Proving Temple's hypothesis for ¹Σ⁺, ³Σ⁺ and ³Π in BLiH⁷⁺ (line, R = 0.8 bohr)

Two electrons move in the continuum around fixed nuclei: B, Li and H lie on a line in that order, with spacing R, where R = 0.8. In atomic units Ĥ = h₁ + h₂ + 1/r₁₂, with h = −∇²/2 − 5/r_B − 3/r_Li − 1/r_H. Energies omit the nuclear repulsion, 3/0.8 + 15/0.8 + 5/1.6 = 25.625. The point group is C∞v, of whose rotations about the z axis only multiples of 45° are used to sort the states. In each of the sectors ¹Σ⁺ (totally symmetric), ³Σ⁺ and ³Π (transforming like x), the levels are E₀ ≤ E₁ ≤ …, with each multiplet counted once. How much repulsion must a bound on E₁ keep for Temple's inequality to bound E₀?

Bounds are rounded outwards (lower ones and ρ down, upper ones up). Gaps and widths come from the printed numbers, and the gaps are rounded up.

For a normalized ψ of K symmetrized correlated Gaussians, λ = ⟨Ĥ⟩ is an upper bound and r = (Ĥ − λ)ψ is the residual. If λ < ρ ≤ E₁, then (Ĥ − E₀)(Ĥ − ρ) ≥ 0, which gives Temple's E₀ ≥ λ − ‖r‖²/(ρ − λ). Even with half its kinetic energy, h is certified to stay above −32. So with T the electrons' kinetic energy and any s > 0, Ĥ + c ≥ (T + s)/2 for c = 64 + s/2. Dividing the product by Ĥ + c discounts the residual's short wavelengths, and gives the weighted bound E₀ ≥ λ − μ(ρ + c)/(ρ − λ) for a certified μ ≥ 2⟨r|(T + s)⁻¹|r⟩. Both norms are rounded up far enough to cover the rounding of λ.

The states of h below −2.02 are counted by the eigenvalues above 1 of its Birman–Schwinger kernel. Expanding that in 1950 Sturmians, with a bound on the rest, shows that eigenvalue number 30 is at most 0.965, so there are only 29: 9×σ + 6×π + 3×δ + φ. Gaussian orbitals |i⟩ approximate those, and 3×σ + 2×π more, marked °, allow for correlation. Bounds on their residuals prove h ≥ Σ eᵢ|i⟩⟨i| − 2.02(1 − P), where P projects on all 36. These are the main ones used below, with their radius about the centre of charge, their mean inverse distance from each kind of centre (which shows where they sit) and their e:

orbital | √⟨r²⟩ | ⟨1/r_B⟩ | ⟨1/r_Li⟩ | ⟨1/r_H⟩ | e
1σ | 0.532 | 4.86 | 1.39 | 0.65 | −17.030
2σ | 0.603 | 1.59 | 3.27 | 1.18 | −11.099
1π | 0.899 | 1.40 | 1.21 | 0.71 | −6.888
3σ | 1.24 | 1.22 | 1.01 | 0.89 | −5.931
4σ | 1.2 | 1.21 | 1.13 | 1.37 | −5.508
5σ | 1.4 | 0.96 | 1.18 | 0.71 | −4.627
2π | 1.3 | 0.95 | 0.99 | 0.84 | −4.459
3π | 1.9 | 0.72 | 0.67 | 0.50 | −3.484
6σ | 2.3 | 0.64 | 0.57 | 0.48 | −3.070
7σ | 2.0 | 0.74 | 0.73 | 0.79 | −2.940
4π | 2.1 | 0.60 | 0.60 | 0.65 | −2.650
5π | 2.5 | 0.54 | 0.55 | 0.48 | −2.491
10σ° | 1.5 | 1.64 | 1.45 | 0.83 | −1.464
11σ° | 1.2 | 3.55 | 2.36 | 0.88 | −1.039
12σ° | 1.4 | 2.56 | 2.00 | 0.96 | −0.624
7π° | 1.4 | 1.68 | 1.55 | 0.77 | −0.610
8π° | 1.6 | 1.79 | 1.28 | 0.64 | −0.100

Without repulsion a configuration has its bare energy, the sum of its e. A state with an electron outside P is only known to lie above −17.030 − 2.02 = −19.050, a ceiling on every bound from these orbitals. Bazley's projection restores part of the repulsion: by Cauchy–Schwarz, 1/r₁₂ is at least the operator that is (Q r₁₂ Q)⁻¹ on a set Q of configurations and 0 elsewhere, so that replacement lowers every level. A bound is set either by an eigenvalue of the matrix inside Q or by something left outside. Q starts from the lowest two configurations. Each later step adds the lowest one outside if that holds the bound down, and otherwise the one that gains most at that step. The first few give a certificate: with their bare energies D on a diagonal and a rounded matrix M ≥ Q r₁₂ Q, completing squares in D + M⁻¹ − x leaves as many negative ones as there are eigenvalues below x. That is done with the exact M⁻¹ and shown rounded, without terms under 0.0005, and rounding M and x can leave it a little below the table's row for the same configurations. The conclusions use each table's last row, and not these short certificates. Each table also shows how far below λ the two bounds on E₀ fall with that ρ, rounded up.

¹Σ⁺ has 12·13/2 (σ⊗σ) + 8·9/2 (π⊗π) + 3·4/2 (δ⊗δ) + 1·2/2 (φ⊗φ) = 121 configurations. With K = 256 (50 s), λ = −31.2156431, ‖r‖² = 2.56, s = 20, c = 74 and μ = 2.33×10⁻⁶.

added to Q | its bare energy | ρ set by | ρ | ρ − λ | Temple gap | weighted gap
nothing |  | 1σ 2σ | −28.129 | 3.0866431 | 0.830 | 0.0000347
(1σ)² | −17.030 − 17.030 = −34.060 | 1σ 2σ | −28.129 | 3.0866431 | 0.830 | 0.0000347
1σ 2σ | −17.030 − 11.099 = −28.129 | Q's matrix | −26.833 | 4.3826431 | 0.585 | 0.0000251
1σ 4σ | −17.030 − 5.508 = −22.538 | Q's matrix | −26.789 | 4.4266431 | 0.579 | 0.0000249
1σ 11σ° | −17.030 − 1.039 = −18.069 | Q's matrix | −26.772 | 4.4436431 | 0.577 | 0.0000248
1σ 7σ | −17.030 − 2.940 = −19.970 | Q's matrix | −26.745 | 4.4706431 | 0.573 | 0.0000247
1σ 12σ° | −17.030 − 0.624 = −17.654 | Q's matrix | −26.729 | 4.4866431 | 0.571 | 0.0000246
all 121 |  | Q's matrix | −26.612 | 4.6036431 | 0.557 | 0.0000240

Dropping the repulsion already gives ρ > λ. For the first three, with x = −26.792:

rows of M | rows of M⁻¹, to four decimals | diagonal of D + M⁻¹ − x
0.458  −0.116  −0.073 | 2.3044  0.3653  0.1788 | −4.9636
−0.116  0.815  −0.170 | 0.3653  1.3196  0.1949 | −0.0174
−0.073  −0.170  1.288 | 0.1788  0.1949  0.8123 | 5.0663

The quadratic form is about 5.066(v₃ + 0.035v₁ + 0.038v₂)² − 4.970(v₁ − 0.072v₂)² + 0.0010v₂². Outside Q nothing is below 1σ 3σ at −22.961, so E₁ ≥ −26.792, against the table's −26.789.

³Σ⁺ has 12·11/2 (σ⊗σ) + 8·7/2 (π⊗π) + 3·2/2 (δ⊗δ) = 97 configurations. With K = 256 (51 s), λ = −26.9019230, ‖r‖² = 2.30, s = 20, c = 74 and μ = 8.49×10⁻⁶.

added to Q | its bare energy | ρ set by | ρ | ρ − λ | Temple gap | weighted gap
nothing |  | 1σ 3σ | −22.961 | 3.9409230 | 0.584 | 0.0001100
1σ 2σ | −17.030 − 11.099 = −28.129 | 1σ 3σ | −22.961 | 3.9409230 | 0.584 | 0.0001100
1σ 3σ | −17.030 − 5.931 = −22.961 | 1σ 4σ | −22.538 | 4.3639230 | 0.528 | 0.0001002
1σ 4σ | −17.030 − 5.508 = −22.538 | Q's matrix | −22.112 | 4.7899230 | 0.481 | 0.0000920
1σ 6σ | −17.030 − 3.070 = −20.100 | Q's matrix | −22.087 | 4.8149230 | 0.478 | 0.0000916
1σ 10σ° | −17.030 − 1.464 = −18.494 | Q's matrix | −22.059 | 4.8429230 | 0.475 | 0.0000911
1σ 5σ | −17.030 − 4.627 = −21.657 | Q's matrix | −22.052 | 4.8499230 | 0.475 | 0.0000910
all 97 |  | Q's matrix | −22.010 | 4.8919230 | 0.471 | 0.0000903

Dropping the repulsion already gives ρ > λ. For the first three, with x = −22.113:

rows of M | rows of M⁻¹, to four decimals | diagonal of D + M⁻¹ − x
0.915  −0.119  −0.140 | 1.1229  0.1005  0.1106 | −4.8931
−0.119  1.186  0.130 | 0.1005  0.8615  −0.0751 | 0.0135
−0.140  0.130  1.303 | 0.1106  −0.0751  0.7868 | 0.3618

The quadratic form is about −4.893(v₁ − 0.021v₂ − 0.023v₃)² + 0.364(v₃ − 0.200v₂)² + 0.0010v₂². Outside Q nothing is below 1σ 5σ at −21.657, so E₁ ≥ −22.113, against the table's −22.112.

³Π has 12·8 (σ⊗π) + 8·3 (π⊗δ) + 3·1 (δ⊗φ) = 123 configurations. With K = 256 (81 s), λ = −22.708470, ‖r‖² = 3.06, s = 20, c = 74 and μ = 3.33×10⁻⁵. This ψ also reaches ³Φ, which Bazley's bound puts above −19.050.

added to Q | its bare energy | ρ set by | ρ | ρ − λ | Temple gap | weighted gap
nothing |  | 1σ 2π | −21.489 | 1.219470 | 2.51 | 0.001434
1σ 1π | −17.030 − 6.888 = −23.918 | 1σ 2π | −21.489 | 1.219470 | 2.51 | 0.001434
1σ 2π | −17.030 − 4.459 = −21.489 | Q's matrix | −20.729 | 1.979470 | 1.55 | 0.000897
1σ 5π | −17.030 − 2.491 = −19.521 | Q's matrix | −20.711 | 1.997470 | 1.54 | 0.000889
1σ 7π° | −17.030 − 0.610 = −17.640 | Q's matrix | −20.687 | 2.021470 | 1.52 | 0.000879
1σ 4π | −17.030 − 2.650 = −19.680 | Q's matrix | −20.670 | 2.038470 | 1.51 | 0.000872
1σ 8π° | −17.030 − 0.100 = −17.130 | Q's matrix | −20.667 | 2.041470 | 1.50 | 0.000870
all 123 |  | Q's matrix | −20.650 | 2.058470 | 1.49 | 0.000864

Dropping the repulsion already gives ρ > λ. For the first three, with x = −20.713:

rows of M | rows of M⁻¹, to four decimals | diagonal of D + M⁻¹ − x
0.946  −0.149  −0.042 | 1.0785  0.1265  0.0346 | −2.1265
−0.149  1.351  −0.295 | 0.1265  0.7756  0.0981 | −0.0004
−0.042  −0.295  2.387 | 0.0346  0.0981  0.4317 | 1.6237

The quadratic form is about −2.126(v₁ − 0.059v₂ − 0.016v₃)² + 1.624(v₃ + 0.062v₂)² + 0.0009v₂². Outside Q nothing is below 1σ 3π at −20.514, so E₁ ≥ −20.713, against the table's −20.711.

Below, E₀ is enclosed by λ and the smallest gap. Separate Ritz calculations bound E₁ from above. The width of E₀'s enclosure is given relative to the ionization energy (the ion's ground energy, from a separate trial function, less this level's upper bound: −17.025 + 31.215 = 14.190 for ¹Σ⁺, −17.025 + 26.901 = 9.876 for ³Σ⁺, −17.025 + 22.708 = 5.683 for ³Π).

sector | leading configurations of E₀ → E₁ (uncertified) | E₀ | width | E₁ | E₁ − E₀
¹Σ⁺ | (1σ)² (98%) → 1σ 2σ (97%) | [−31.2156671, −31.2156431] | 0.00017% | [−26.612, −26.487] | [4.603, 4.729]
³Σ⁺ | 1σ 2σ (over 99%) → 1σ 3σ (93%) | [−26.9020133, −26.9019230] | 0.00091% | [−22.01, −21.982] | [4.891, 4.921]
³Π | 1σ 1π (98%) → 1σ 2π (97%) | [−22.709334, −22.708470] | 0.015% | [−20.65, −20.612] | [2.058, 2.098]

The second Ritz value of ψ's Gaussians, −21.962 in ³Σ⁺ and −20.604 in ³Π, is above E₁ and would be a false ρ. The lowest triplet is ³Σ⁺, as the same methods give ³Π ≥ −22.709334, ³Δ ≥ −20.145 and at least −19.050 in every other sector.